Finite-size gap criteria for a 4-state chain with a matrix-product ground state

On an infinite chain with the states |0⟩, |1⟩, |2⟩, |3⟩, Ω has amplitudes ⋯A(s₁)A(s₂)⋯, where
A(0) = [[0,2], [3,1]]
A(1) = [[2,0], [1,3]]
A(2) = [[2,0], [1,−1]]
A(3) = [[1,1], [0,2]]
In H = Σhᵢ, each h projects 2 adjacent sites on the kernel of their density matrix in Ω. Bound the bulk gap Δ.

All bounds are rounded outwards (lower ones down, upper ones up). The percentage width comes from the printed bounds.

The entries of A(s₁)A(s₂) give the 2-site states that occur in Ω:
(1,1): 6|00⟩ + 2|01⟩ + 2|02⟩ + 4|11⟩ + 4|12⟩ + 2|13⟩ + 4|21⟩ + 4|22⟩ + 2|23⟩ + 3|30⟩ + 3|31⟩ + 3|32⟩ + |33⟩
(1,2): 2|00⟩ + 6|01⟩ − 2|02⟩ + 4|03⟩ + 4|10⟩ + 2|13⟩ + 4|20⟩ + 2|23⟩ + 3|30⟩ + 3|31⟩ − |32⟩ + 3|33⟩
(2,1): 3|00⟩ + 7|01⟩ + 7|02⟩ + 3|03⟩ + 9|10⟩ + 5|11⟩ + 5|12⟩ + |13⟩ − 3|20⟩ + |21⟩ + |22⟩ + |23⟩ + 6|30⟩ + 2|31⟩ + 2|32⟩
(2,2): 7|00⟩ + 3|01⟩ − |02⟩ + 5|03⟩ + 5|10⟩ + 9|11⟩ − 3|12⟩ + 7|13⟩ + |20⟩ − 3|21⟩ + |22⟩ − |23⟩ + 2|30⟩ + 6|31⟩ − 2|32⟩ + 4|33⟩
They span 4 of 16 dimensions. Products of length 1 span all 2×2 matrices and 2 sites have exactly 4 zero-energy states. So on any longer stretch those differ only by their end indices, and Ω is the infinite chain's only one. The range of h is the orthogonal complement, spanned by these vectors:
|00⟩ − |01⟩ + |10⟩ − |11⟩
|00⟩ + |02⟩ − |11⟩ − |12⟩
|12⟩ − |22⟩ − |30⟩ + |31⟩
|00⟩ + |03⟩ − |12⟩ − |13⟩ − |31⟩ + |32⟩
|01⟩ − |03⟩ − |12⟩ + |13⟩ − |31⟩ + |32⟩
|03⟩ − |10⟩ − |22⟩ − |23⟩ + |30⟩ + |32⟩
|03⟩ + |12⟩ + |21⟩ − |23⟩ − |30⟩ − |32⟩
|11⟩ − |12⟩ − |13⟩ + |21⟩ − |22⟩ + |23⟩
|11⟩ − |13⟩ + |20⟩ + |21⟩ − |22⟩ − |23⟩
|03⟩ − |12⟩ + |22⟩ + |23⟩ − 2|33⟩
|10⟩ − |11⟩ − |12⟩ − |20⟩ + |21⟩ + |22⟩ − |30⟩ + |31⟩
|00⟩ + |01⟩ − |02⟩ − |03⟩ − 2|13⟩ − |20⟩ − |23⟩ + |31⟩ − |32⟩

H² is H plus anticommutators, and only those of overlapping terms can be negative. Projectors obey {h₁,h₂} ≥ −c(h₁ + h₂), where c² is the largest eigenvalue x < 1 of h₁h₂. Its distinct blocks with such an x above 0:
On the 64 states connected to |000⟩ h₁ and h₂ have ranks 48 and 48; x = 0.400
So c ≤ 0.633: H² ≥ (1 − 2c)H has coefficient −0.266 and fails.

Finite-size criteria. Let εₘ be the least nonzero level of m consecutive terms. Here ε₄ ≥ 0.2071, so for weights wⱼ the translates of (Σwⱼhⱼ)² sum to at least ε₄(Σwⱼ)²H/4, by Cauchy–Schwarz. That sum counts the products of terms n apart with weight qₙ = Σwⱼwⱼ₊ₙ. Compared with q₁H², it lacks only products of commuting terms, which are ≥ 0, and h² = h bounds its excess.
Knabe's flat weights: w = (1, 1, 1, 1), q = (4, 3, 2, 1), so 3H² + H ≥ (4²/4)·0.2071H, which is empty unless ε₄ > 1/4.
Gosset and Mozgunov's j(m + 1 − j): w = (2, 3, 3, 2), q = (26, 21, 12, 4), so 21H² + 5H ≥ (10²/4)·0.2071H, and Δ ≥ 0.00845.

The transfer map E(X) = ΣA(s)XA(s)ᵀ is [[9,1,1,5], [4,6,6,4], [4,6,6,4], [11,5,5,15]] on X₁₁,X₁₂,X₂₁,X₂₂. From x(x − 4)(x − 8)(x − 24) = 0 its top eigenvalue is λ = 24, with left eigenvector L = [[2,1], [1,2]] and right R = [[17,20], [20,43]]. The next in modulus is 8, so the correlation length is 0.910.

One site has density matrix [[694,680,96,505], [680,746,70,525], [96,70,82,55], [505,525,55,398]]/1920. A single mode Σₓe^(ikx)(Oₓ − ⟨O⟩)Ω is orthogonal to Ω, so Δ is at most its energy f/S, where f and S are the Fourier sums over all x of ⟨O₀†HOₓ⟩ and of the connected Cₓ = ⟨O₀†Oₓ⟩. Cₓ and S come from unrounded values. The 9 best distinct bounds from the |s⟩⟨t|, with k the best multiple of π/2 or π/3 for each O:
O | ⟨O⟩ | C₀, C₁, C₂ | f | k | S | Δ ≤
|0⟩⟨2| | 1/20 | 193/4800, −0.00693, 97/43200 | 0.0562 − 0.0143 cos k | π | 467/8064 | 1.22
|1⟩⟨0| | 17/48 | 0.236, 43/5760, 25/6912 | 0.377 − 0.00430 cos k | 0 | 377/1440 | 1.43
|1⟩⟨2| | 7/192 | 0.0414, 0.00622, 0.00325 | 0.05495 + 0.003263 cos k | 0 | 0.06150 | 0.947
|1⟩⟨3| | 35/128 | 0.133, 0.0122, 0.00105 | 0.209 + 0.0176 cos k | 0 | 0.160 | 1.42
|2⟩⟨0| | 1/20 | 0.359, −0.00693, 97/43200 | 0.339 − 0.0507 cos k | 0 | 0.350 | 0.824
|2⟩⟨1| | 7/192 | 0.387, 0.00622, 0.00325 | 0.384 − 0.0264 cos k | 0 | 0.407 | 0.879
|2⟩⟨2| | 41/960 | 0.0409, 0.00946, 0.00249 | 0.05034 + 0.005442 cos k | 0 | 0.06687 | 0.835
|2⟩⟨3| | 11/384 | 0.206, 0.00115, 0.00176 | 0.200 − 0.0256 cos k | 0 | 273/1280 | 0.818
|3⟩⟨2| | 11/384 | 0.0419, 0.00115, 0.00176 | 0.0684 − 0.00224 cos k | 0 | 187/3840 | 1.36
Optimizing a plane wave of one tensor B that replaces the A's on 1, 2, 3, 4 sites (12, 48, 192, 768 parameters, 3 s) gives Δ ≤ 0.327, 0.319, 0.316, 0.315 at k = 0.

The lower bounds from each length follow, except Knabe's, which is never positive. A semidefinite program also finds a γ for which H² − γH splits into positive m-term pieces and positive distant products, so Δ ≥ γ.
m | largest matrix | εₘ ≥ | Gosset–Mozgunov | unknowns in the program | γ | seconds
2 | 64 | 0.3678 | none | 78 | 0.0128 | 0.05
3 | 256 | 0.2374 | none | 1830 | 0.165 | 4
4 | 1024 | 0.2071 | 0.00845 | – | not run | 1

So 0.165 ≤ Δ ≤ 0.315, a width of 48% of the upper bound.

Multiplying A(2) by t and rebuilding h gives these brackets, from γ on 3 terms and B on 3 sites:
t | correlation length | Δ
1/3 | 1.02 | 0 to 0.196
1/2 | 1.01 | 0.00437 to 0.223
1 | 0.910 | 0.165 to 0.316
2 | 1.00 | 0.211 to 0.219
3 | 1.14 | 0.118 to 0.189